Bound states of a waveguide junction with three leads

· · · · · · · · A ·
· · · · · · ↑ · B ·
· · C · · · D E F G
· H I J K L M N · ·
← O P · · · Q R · ·
· · S T · · U · · ·
· · · ↓ · · · · · ·

A to U are unit squares. Each arrow continues its row or column to infinity. With hard walls, bound the eigenvalues λₙ of −∇² below the continuum.

Bounds are rounded outwards (lower ones down, upper ones up). Gaps and binding energies come from the printed numbers.

The leads are 1 wide, so the continuum's edge is π² = 9.869604. Hersch's method gives each shared border its own number p, and adds p∫ψ² over that border to the energy on one side and −p∫ψ² on the other, which changes nothing in total. Each piece then separates into intervals with these Robin coefficients at their ends (∞ at walls), and λ₁ is at least the lowest piece's level. The table gives each interval's two coefficients and its ground state, with rounded constants and coordinates measured within the piece, and adds up the exact levels, each rounded down.

piece | x ends: ground state | y ends: ground state | level ≥
A | (∞, ∞): sin(πx) | (−2.67, ∞): sinh(2.64(1−y)) | 9.86 − 6.99 = 2.87
B | (∞, ∞): sin(πx) | (−2.64, 2.67): sinh(2.64(1−y) + 2.6) | 9.86 − 6.97 = 2.89
C | (∞, ∞): sin(πx) | (−2.67, ∞): sinh(2.64(1−y)) | 9.86 − 6.99 = 2.87
D | (∞, 0.29): sin(1.74x) | (−0.78, 2.64): sinh(0.351(1−y) + 0.13) | 3.01 − 0.13 = 2.88
E | (−0.29, 1.72): sin(0.789(1−x) + 0.43) | (−0.1, ∞): sin(1.50(1−y)) | 0.62 + 2.26 = 2.88
F | (−1.72, 2.67): sinh(1.69(1−x) + 0.75) | (∞, 2.64): sin(2.40y) | −2.88 + 5.77 = 2.89
G | (−2.67, ∞): sinh(2.64(1−x)) | (∞, ∞): sin(πy) | −6.99 + 9.86 = 2.87
H | (∞, −0.7): sin(0.921x) | (−0.2, ∞): sin(1.43(1−y)) | 0.84 + 2.05 = 2.89
I | (0.7, −0.16): cos(0.601x − 0.86) | (0.99, 2.67): sin(1.59(1−y) + 0.54) | 0.36 + 2.52 = 2.88
J | (0.16, −2.61): cosh(2.63x + 0.061) | (∞, ∞): sin(πy) | −6.94 + 9.86 = 2.92
K | (2.61, −2.64): cosh(2.64x + 2.6) | (∞, ∞): sin(πy) | −6.98 + 9.86 = 2.88
L | (2.64, −2.64): exp(2.64x) | (∞, ∞): sin(πy) | −6.97 + 9.86 = 2.89
M | (2.64, 0.06): sin(1.20x + 0.43) | (0.88, 0.78): cos(1.21y − 0.63) | 1.42 + 1.45 = 2.87
N | (−0.06, ∞): sin(1.53(1−x)) | (0.51, 0.1): cos(0.739y − 0.60) | 2.34 + 0.54 = 2.88
O | (2.64, −0.71): sin(0.184x + 0.070) | (∞, 0.2): sin(1.69y) | 0.03 + 2.85 = 2.88
P | (0.71, ∞): sin(1.92(1−x)) | (1.63, −0.99): sinh(0.900y + 0.62) | 3.70 − 0.81 = 2.89
Q | (∞, 0.42): sin(1.80x) | (2.67, −0.88): sinh(0.595y + 0.23) | 3.24 − 0.36 = 2.88
R | (−0.42, ∞): sin(1.25(1−x)) | (∞, −0.51): sin(1.15y) | 1.55 + 1.33 = 2.88
S | (∞, 1.81): sin(2.25x) | (∞, −1.63): sinh(1.46y) | 5.05 − 2.15 = 2.90
T | (−1.81, ∞): sinh(1.69(1−x)) | (2.64, ∞): sin(2.40(1−y)) | −2.86 + 5.77 = 2.91
U | (∞, ∞): sin(πx) | (∞, −2.67): sinh(2.64y) | 9.86 − 6.99 = 2.87

The leads at D, O and T, with p = −2.64, have π² − 2.64² ≥ 2.90. So λ₁ ≥ 2.87.

Cutting off a lead 1.5 widths down with a Robin wall of coefficient κ leaves a tail that costs at least its threshold minus κ². So λₙ is at least the smaller of that and the cut region's n-th level, which finite elements bound by Lehmann–Goerisch. The same functions, with tails that decay at the rate κ, give upper bounds. Binding is the edge minus the upper bound.

n | κ | lower | upper | binding/edge | gap/binding
1 | 2.602 | 3.09587 | 3.09592 | 68.6% | 0.00074%
2 | 2.418 | 4.01985 | 4.01990 | 59.3% | 0.00085%
3 | 1.968 | 5.99185 | 5.99192 | 39.3% | 0.0018%
4 | 1.413 | 7.87101 | 7.87119 | 20.2% | 0.0090%
5 | 1.382 | 7.95675 | 7.95695 | 19.4% | 0.010%
6 | 1.159 | 8.52403 | 8.52433 | 13.6% | 0.022%
7 | 0.9132 | 9.03484 | 9.03530 | 8.45% | 0.055%
8 | 0.3737 | 9.72970 | 9.72984 | 1.42% | 0.10%

Neumann cuts at the arrows' tails leave level 9 at or above 10.01, so exactly eight levels lie below the edge. The maps give the trial probabilities in percent (uncertified), with the sign of ψ, or ± where both signs matter.

n = 1, with under 1% in the leads:
 ·  ·  ·  ·  ·  ·  · <1  ·
 ·  ·  ·  ·  ·  ·  · <1  ·
 · <1  ·  ·  · 11 11  1 <1
<1 <1 <1 <1  1 33 25  ·  ·
<1 <1  ·  ·  · 10  8  ·  ·
 · <1 <1  ·  · <1  ·  ·  ·

n = 2, with 1% in the leads:
  ·   ·   ·   ·   ·   ·   ·  <1   ·
  ·   ·   ·   ·   ·   ·   ·  <1   ·
  ·  +1   ·   ·   ·  <1  <1  <1  <1
+19 +32  +1  <1  <1  <1  <1   ·   ·
+21 +24   ·   ·   ·  <1  <1   ·   ·
  ·  +1  <1   ·   ·  <1   ·   ·   ·

n = 3, with 1% in the leads:
  ·   ·   ·   ·   ·   ·   ·  <1   ·
  ·   ·   ·   ·   ·   ·   ·  −1   ·
  ·  <1   ·   ·   · −18 −22  −4  <1
 <1  <1  <1  <1  <1  ±8  ±7   ·   ·
 <1  <1   ·   ·   · +23 +15   ·   ·
  ·  <1  <1   ·   ·  +1   ·   ·   ·

n = 4, with 1% in the leads:
  ·   ·   ·   ·   ·   ·   ·  +1   ·
  ·   ·   ·   ·   ·   ·   · +12   ·
  ·  <1   ·   ·   ·  −6 +10 +46  +6
 <1  <1  <1  <1  −2  −9  +2   ·   ·
 <1  <1   ·   ·   ·  +2  +3   ·   ·
  ·  <1  <1   ·   ·  <1   ·   ·   ·

n = 5, with 4% in the leads:
  ·   ·   ·   ·   ·   ·   ·  <1   ·
  ·   ·   ·   ·   ·   ·   ·  <1   ·
  ·  +7   ·   ·   ·  <1  <1  <1  <1
 ±2 +35  +8  +1  <1  <1  <1   ·   ·
−17 −10   ·   ·   ·  <1  <1   ·   ·
  · −10  −6   ·   ·  <1   ·   ·   ·

n = 6, with 13% in the leads:
  ·   ·   ·   ·   ·   ·   ·  <1   ·
  ·   ·   ·   ·   ·   ·   ·  <1   ·
  ·  +1   ·   ·   ·  <1  <1  <1  <1
 −6  +5  +2  <1  <1  <1  <1   ·   ·
−13  +7   ·   ·   ·  <1  <1   ·   ·
  · +26 +27   ·   ·  <1   ·   ·   ·

n = 7, with under 1% in the leads:
  ·   ·   ·   ·   ·   ·   ·  +1   ·
  ·   ·   ·   ·   ·   ·   ·  +6   ·
  ·  <1   ·   ·   ·  ±2  −6 +12  +3
 <1  <1  <1  +2 +16 +28 −15   ·   ·
 <1  <1   ·   ·   ·  ±2  −7   ·   ·
  ·  <1  <1   ·   ·  <1   ·   ·   ·

n = 8, with 38% in the leads:
  ·   ·   ·   ·   ·   ·   ·  <1   ·
  ·   ·   ·   ·   ·   ·   ·  <1   ·
  ·  <1   ·   ·   · +20  ±2  <1  <1
 <1  <1  <1  <1  −1  −5 −10   ·   ·
 <1  <1   ·   ·   · +16  +3   ·   ·
  ·  <1  <1   ·   ·  +5   ·   ·   ·